A moment hierarchy for spins 5/2 on an icosidodecahedron

All 30 sites have spin s = 5/2. H = Σ J Sᵢ·Sⱼ over 60 bonds:
J = 1 on the path 1–2–…–30, 1–3, 1–16, 1–17, 2–8, 2–20, 3–5, 4–14, 4–15, 5–7, 6–12, 6–13, 7–9, 8–20, 9–11, 10–21, 10–22, 11–29, 12–29, 13–27, 14–27, 15–25, 16–25, 17–19, 18–23, 18–24, 19–21, 22–30, 23–30, 24–26, 26–28, 28–30
It has 2.2×10²³ states and 120 site symmetries. Enclose its ground-state energy E₀.

Bounds are rounded outwards (lower ones down, upper ones up). Gaps and percentages come from the printed bounds.

Luttinger–Tisza. The matrix J has det(x − J) = (x + 2)¹⁰(x + 1)⁴(x − 1)⁴(x − 2)⁵(x − 4)(x² − 2x − 4)³. Its lowest eigenvalue is −2 (10-fold), so J + μ ⪰ 0 for μ = 2. Then H + ½Σ μSᵢ² is a sum of squares, and E₀ ≥ −½Σ μ s(s+1) = −½(30×2×8.75) ≥ −262.50. With s² instead, unentangled states have ⟨H⟩ ≥ −187.50.

Or split H into solvable pieces and their symmetry images, and add up the minima. S(A) sums the spins on the sites A:
  0.5 S(1,2,3)² ≥ 0.5×(1/2)×(3/2) = 0.375 [20 images]
Subtract the squares' s(s+1) terms, 30×8.75 = 262.5. So E₀ ≥ 20×0.375 − 262.5 = −255. Luttinger–Tisza's optimum would make 0.5 S(1,2,3)² ≈ 0.00, below its minimum.

Matrix-product states of spin 0 keeping 10, 30, 100 and 300 multiplets (280 s) certify E₀ ≤ −196.91, −206.27, −213.24 and −215.63. From below, minimize ⟨H⟩ over moments that obey ⟨O†O⟩ ≥ 0 for O in a growing span of operators, and two commutator conditions that any ground state meets. Quadratics are Sᵢ·Sⱼ, Sᵢ×Sⱼ and the symmetric traceless tensors SᵢᵃSⱼᵇ (also with i = j). Gaps are relative to the best trial energy, −215.63:
  the identity and the 30 spins, which is Luttinger–Tisza with the best μ (8 moments, <0.1 s): E₀ ≥ −262.50, gap 22%
  + quadratics on the 60 bonds (94 moments, 0.2 s): E₀ ≥ −231.92, gap 7.6%
  + quadratics on 180 pairs within distance 2 (432 moments, 1 s): E₀ ≥ −230.95, gap 7.1%
  + quadratics on all 435 pairs (892 moments, 12 s): E₀ ≥ −230.46, gap 6.9%
  + ⟨[H, Sᵢ·Sⱼ×Sₖ]⟩ = 0 (892 moments, 8 s): E₀ ≥ −230.33, gap 6.8%
  + ⟨[O†, [H, O]]⟩ ≥ 0 (892 moments, 22 s): E₀ ≥ −227.65, gap 5.6%
  + Sᵢ(Sⱼ·Sₖ) and Sᵢ·Sⱼ×Sₖ on connected sites (2447 moments, 61 s): E₀ ≥ −223.35, gap 3.6%
So −7.445 ≤ E₀/30 ≤ −7.187. Entanglement gains at least −187.5 + 215.63 = 28.13, and the enclosure's width, 7.72, is 27% of that.

The quadratics gain 32.04 in reaching −230.46. That bound falls to −235.43 (16% of the gain lost) without Sᵢ·Sⱼ, falls to −261.34 (96% of the gain lost) without Sᵢ×Sⱼ and falls to −230.59 (under 1% of the gain lost) without the tensors.

Uncertified mean ⟨Sᵢ·Sⱼ⟩ in the last relaxation (trial state in brackets):
  distance 1: −3.72 (−3.59) on 60 pairs like 1–2
  distance 2: 0.83 (0.63) on 60 pairs like 1–4, 2.23 (2.22) on 60 pairs like 1–5
  distance 3: −0.64 (−1.01) on 60 pairs like 1–6, −1.57 (−1.16) on 60 pairs like 1–7
  distance 4: 0.75 (0.52) on 60 pairs like 1–10, −0.13 (0.44) on 60 pairs like 1–11
  distance 5: 0.26 (−0.91) on 15 pairs like 1–29
The pieces' gap of 18% arises as the trial state's unrounded correlations give 0.5 S(1,2,3)² ≈ 2.3 against 0.375.

With ⟨H⟩ at most the trial energy, quadratics and commutators certify that in any ground state ⟨Sᵢ·Sⱼ⟩, averaged over the 60 pairs like 1–4, is in [−0.21, 2.15], which leaves its sign open. Likewise S(S+1) ≤ 122.6, so the total spin is at most 10.